A ladder of bounds on the lowest ¹A₁, ³B₂ and ¹B₂ levels of He₄⁶⁺ (pair of crossed bonds R apart, R = 1.25 bohr)

Two electrons move in the continuum around fixed nuclei: the bonds He(1)–He(2) and He(3)–He(4) have length R and are perpendicular to each other and to the line between their midpoints, which are R apart, where R = 1.25. In atomic units Ĥ = h₁ + h₂ + 1/r₁₂, with h = −∇²/2 − 2/r_He(1) − 2/r_He(2) − 2/r_He(3) − 2/r_He(4). Energies omit the nuclear repulsion, 2·4/1.25 + 4·4/1.531 ≈ 16.851. The point group is D2d, with He(1) at (0.44, −0.44, −0.63), He(2) at (−0.44, 0.44, −0.63), He(3) at (0.44, 0.44, 0.63) and He(4) at (−0.44, −0.44, 0.63). In each of the sectors ¹A₁ (totally symmetric), ³B₂ (transforming like z) and ¹B₂, the levels are E₀ ≤ E₁ ≤ …, with each multiplet counted once. Enclose E₀.

Bounds are rounded outwards (lower ones and ρ down, upper ones up). Percentage gaps come from the printed numbers.

The simplest bound unites the centres. With the hydrogen-like g_A = −∇²/2 − 8/r_A, h = (1/4)g_He(1) + (1/4)g_He(2) + (1/4)g_He(3) + (1/4)g_He(4), so dropping the repulsion and filling each g's shells gives at least −64 for singlets (1s²) and −40 for triplets (1s 2s). The states of h below −1.5 are counted by the eigenvalues above 1 of its Birman–Schwinger kernel. Expanding that in 2024 Sturmians, with a bound on the rest, shows that eigenvalue number 30 is at most 0.974, so there are only 29: 6×a₁ + 6×b₂ + 7×e + 2×b₁ + a₂. Gaussian orbitals |i⟩ approximate those, and 3×a₁ + e + 2×b₂ + b₁ more allow for correlation. Bounds on their residuals prove h ≥ Σ eᵢ|i⟩⟨i| − 1.5(1 − P), where P projects on all 37. These are the main ones used below, with their radius about the centre of charge and their e:

orbital | √⟨r²⟩ | e
1a₁ | 0.905 | −7.208
1b₂ | 1.09 | −5.906
1e | 1.14 | −5.353
2a₁ | 1.72 | −3.500
2b₂ | 1.7 | −3.152
3b₂ | 2.2 | −2.731

¹A₁ has 9·10/2 (a₁⊗a₁) + 8·9/2 (b₂⊗b₂) + 8·9/2 (e⊗e) + 3·4/2 (b₁⊗b₁) + 1·2/2 (a₂⊗a₂) = 124 configurations. ³B₂ has 9·8 (a₁⊗b₂) + 8·7/2 (e⊗e) + 3·1 (b₁⊗a₂) = 103 configurations. ¹B₂ has 9·8 (a₁⊗b₂) + 8·9/2 (e⊗e) + 3·1 (b₁⊗a₂) = 111 configurations. Without repulsion a configuration has its bare energy, the sum of its e. A state with an electron outside P is only known to lie above −7.208 − 1.5 = −8.708, a ceiling on every bound from these orbitals. Bazley's projection restores part of the repulsion: by Cauchy–Schwarz, 1/r₁₂ is at least the operator that is (Q r₁₂ Q)⁻¹ on a set Q of configurations and 0 elsewhere, so that replacement lowers every level.

Alone in Q, a configuration is lifted by 1/⟨r₁₂⟩, which is less than its true ⟨1/r₁₂⟩, while the others stay at their bare energies. The lowest few are:

sector | configuration | bare | ⟨r₁₂⟩ | bare + 1/⟨r₁₂⟩ | ⟨1/r₁₂⟩
¹A₁ | (1a₁)² | −7.208 − 7.208 = −14.416 | 1.180 | −13.57 | 1.08
¹A₁ | (1b₂)² | −5.906 − 5.906 = −11.812 | 1.418 | −11.11 | 0.954
¹A₁ | 1a₁ 2a₁ | −7.208 − 3.500 = −10.708 | 1.750 | −10.14 | 0.817
¹A₁ | (1e)² | −5.353 − 5.353 = −10.706 | 1.335 | −9.96 | 1.07
³B₂ | 1a₁ 1b₂ | −7.208 − 5.906 = −13.114 | 1.564 | −12.47 | 0.715
³B₂ | 1a₁ 2b₂ | −7.208 − 3.152 = −10.360 | 1.791 | −9.80 | 0.649
³B₂ | 1a₁ 3b₂ | −7.208 − 2.731 = −9.939 | 2.267 | −9.50 | 0.522
³B₂ | 1b₂ 2a₁ | −5.906 − 3.500 = −9.406 | 1.983 | −8.90 | 0.635
¹B₂ | 1a₁ 1b₂ | −7.208 − 5.906 = −13.114 | 1.062 | −12.17 | 1.24
¹B₂ | (1e)² | −5.353 − 5.353 = −10.706 | 1.345 | −9.96 | 1.04
¹B₂ | 1a₁ 2b₂ | −7.208 − 3.152 = −10.360 | 1.761 | −9.79 | 0.718
¹B₂ | 1a₁ 3b₂ | −7.208 − 2.731 = −9.939 | 2.252 | −9.49 | 0.583

With Q made of all configurations of the lowest orbitals (50 s in all), each sector's first two levels are bounded as follows:

orbitals | size of Q in ¹A₁ | E₀ ≥ | E₁ ≥ | size of Q in ³B₂ | E₀ ≥ | E₁ ≥ | size of Q in ¹B₂ | E₀ ≥ | E₁ ≥
1 | 1 | −13.569 | −11.812 | 0 | −13.114 | −10.360 | 0 | −13.114 | −10.706
2 | 2 | −13.545 | −11.070 | 1 | −12.475 | −10.360 | 1 | −12.173 | −10.706
4 | 3 | −13.515 | −11.064 | 1 | −12.475 | −10.360 | 2 | −12.148 | −10.360
5 | 5 | −13.491 | −11.058 | 2 | −12.455 | −10.360 | 3 | −12.148 | −10.360
8 | 10 | −13.486 | −11.037 | 4 | −12.449 | −10.360 | 6 | −12.119 | −10.360
11 | 16 | −13.483 | −11.022 | 10 | −12.444 | −9.797 | 12 | −12.099 | −9.941
17 | 31 | −13.475 | −11.018 | 22 | −12.439 | −9.790 | 26 | −12.095 | −9.927
29 | 74 | −13.468 | −11.009 | 59 | −12.435 | −9.773 | 66 | −12.082 | −9.921
33 | 97 | −13.454 | −10.998 | 78 | −12.428 | −9.770 | 86 | −12.074 | −9.913
37 | 124 | −13.446 | −10.977 | 103 | −12.421 | −9.758 | 111 | −12.042 | −9.906

For a normalized ψ of K symmetrized correlated Gaussians, λ = ⟨Ĥ⟩ is an upper bound and r = (Ĥ − λ)ψ is the residual. If λ < ρ ≤ E₁, then (Ĥ − E₀)(Ĥ − ρ) ≥ 0, which gives Temple's E₀ ≥ λ − ‖r‖²/(ρ − λ). Even with half its kinetic energy, h is certified to stay above −9.3. So with T the electrons' kinetic energy and any s > 0, Ĥ + c ≥ (T + s)/2 for c = 18.6 + s/2. Dividing the product by Ĥ + c discounts the residual's short wavelengths, and gives the weighted bound E₀ ≥ λ − μ(ρ + c)/(ρ − λ) for a certified μ ≥ 2⟨r|(T + s)⁻¹|r⟩. Both norms are rounded up far enough to cover the rounding of λ.

¹A₁ has ρ = −10.977, s = 2 and c = 19.6:

K | λ | ‖r‖² | μ | Temple's bound | weighted bound | seconds
2 | −13.329 | 7.27 | 0.172 | −16.42 | −13.960 | 0.2
4 | −13.380 | 5.32 | 0.0736 | −15.60 | −13.645 | 0.5
8 | −13.4004 | 4.01 | 0.0220 | −15.06 | −13.4787 | 1.1
16 | −13.4080 | 1.38 | 0.00339 | −13.976 | −13.4201 | 3.0
32 | −13.40922 | 0.662 | 0.000510 | −13.682 | −13.41103 | 8.0
64 | −13.409379 | 0.283 | 5.40×10⁻⁵ | −13.526 | −13.409571 | 25
128 | −13.4093956 | 0.0904 | 7.13×10⁻⁶ | −13.4466 | −13.4094209 | 91

In the last row ρ − λ = 2.4323956, so the weighted bound subtracts 7.13×10⁻⁶·8.623/2.4323956 ≤ 0.0000253.

³B₂ has ρ = −9.758, s = 5 and c = 21.1:

K | λ | ‖r‖² | μ | Temple's bound | weighted bound | seconds
2 | −12.330 | 9.59 | 0.153 | −16.06 | −13.005 | 0.2
4 | −12.389 | 4.65 | 0.0352 | −14.16 | −12.541 | 0.4
8 | −12.4052 | 2.50 | 0.0103 | −13.350 | −12.4494 | 1.0
16 | −12.40940 | 1.54 | 0.00219 | −12.991 | −12.41877 | 2.9
32 | −12.41027 | 0.629 | 0.000297 | −12.648 | −12.41155 | 8.3
64 | −12.410383 | 0.350 | 4.15×10⁻⁵ | −12.543 | −12.410561 | 27
128 | −12.4103978 | 0.117 | 5.95×10⁻⁶ | −12.4546 | −12.4104233 | 89

In the last row ρ − λ = 2.6523978, so the weighted bound subtracts 5.95×10⁻⁶·11.342/2.6523978 ≤ 0.0000255.

¹B₂ has ρ = −9.906, s = 5 and c = 21.1:

K | λ | ‖r‖² | μ | Temple's bound | weighted bound | seconds
2 | −11.848 | 9.91 | 0.225 | −16.96 | −13.145 | 0.2
4 | −11.928 | 6.67 | 0.0890 | −15.23 | −12.421 | 0.4
8 | −11.961 | 3.54 | 0.0303 | −13.69 | −12.127 | 0.9
16 | −11.9752 | 2.11 | 0.00542 | −13.00 | −12.0046 | 2.4
32 | −11.97747 | 0.911 | 0.000734 | −12.418 | −11.98144 | 6.8
64 | −11.977724 | 0.450 | 0.000107 | −12.195 | −11.978303 | 24
128 | −11.9777597 | 0.194 | 1.70×10⁻⁵ | −12.0714 | −11.9778516 | 88

In the last row ρ − λ = 2.0717597, so the weighted bound subtracts 1.70×10⁻⁵·11.194/2.0717597 ≤ 0.0000919.

Here are the lower bounds together. In brackets is each one's gap to the best upper bound, relative to the ionization energy (the ion's ground energy, from a separate trial function, less this level's upper bound: −7.207 + 13.409 = 6.202 for ¹A₁, −7.207 + 12.410 = 5.203 for ³B₂, −7.207 + 11.977 = 4.770 for ¹B₂).

method | ¹A₁ | ³B₂ | ¹B₂
united centres | −64 (816%) | −40 (530%) | −64 (1091%)
bare | −14.416 (16%) | −13.114 (14%) | −13.114 (24%)
Bazley, one configuration | −13.569 (2.6%) | −12.475 (1.2%) | −12.173 (4.1%)
Bazley, 37 orbitals | −13.446 (0.59%) | −12.421 (0.20%) | −12.042 (1.3%)
Temple | −13.4466 (0.60%) | −12.4546 (0.85%) | −12.0714 (2.0%)
weighted | −13.4094209 (0.00041%) | −12.4104233 (0.00049%) | −11.9778516 (0.0019%)
E₀ ∈ | [−13.4094209, −13.4093956] | [−12.4104233, −12.4103978] | [−11.9778516, −11.9777597]

³B₂ − ¹A₁ is in [0.9989723, 0.9990231], and the first row whose bound on ³B₂ proves that order is "bare". ¹B₂ − ¹A₁ is in [1.4315440, 1.4316612], and the first row whose bound on ¹B₂ proves that order is "bare". Adding at least 16.851 for the centres puts ¹A₁ above 3.441, at least 7.441 above separated ground-state He⁺ + He⁺ + He²⁺ + He²⁺ (−2 − 2 = −4). Adding at least 16.851 for the centres puts ³B₂ above 4.440, at least 8.440 above separated ground-state He⁺ + He⁺ + He²⁺ + He²⁺. The lowest triplet is ³B₂, as the same methods give ³E ≥ −11.853, ³A₁ ≥ −10.110, ³A₂ ≥ −10.063 and at least −9.610 in every other sector. The last trial functions have these means, which are not bounds (Σ runs over the electrons, and equivalent centres are averaged):

state | kinetic energy | r₁₂ | 1/r₁₂ | Σ1/r_He(1)
¹A₁ | 3.610 | 1.31 | 0.937 | 2.245
³B₂ | 4.938 | 1.62 | 0.687 | 2.254
¹B₂ | 4.738 | 1.21 | 1.042 | 2.220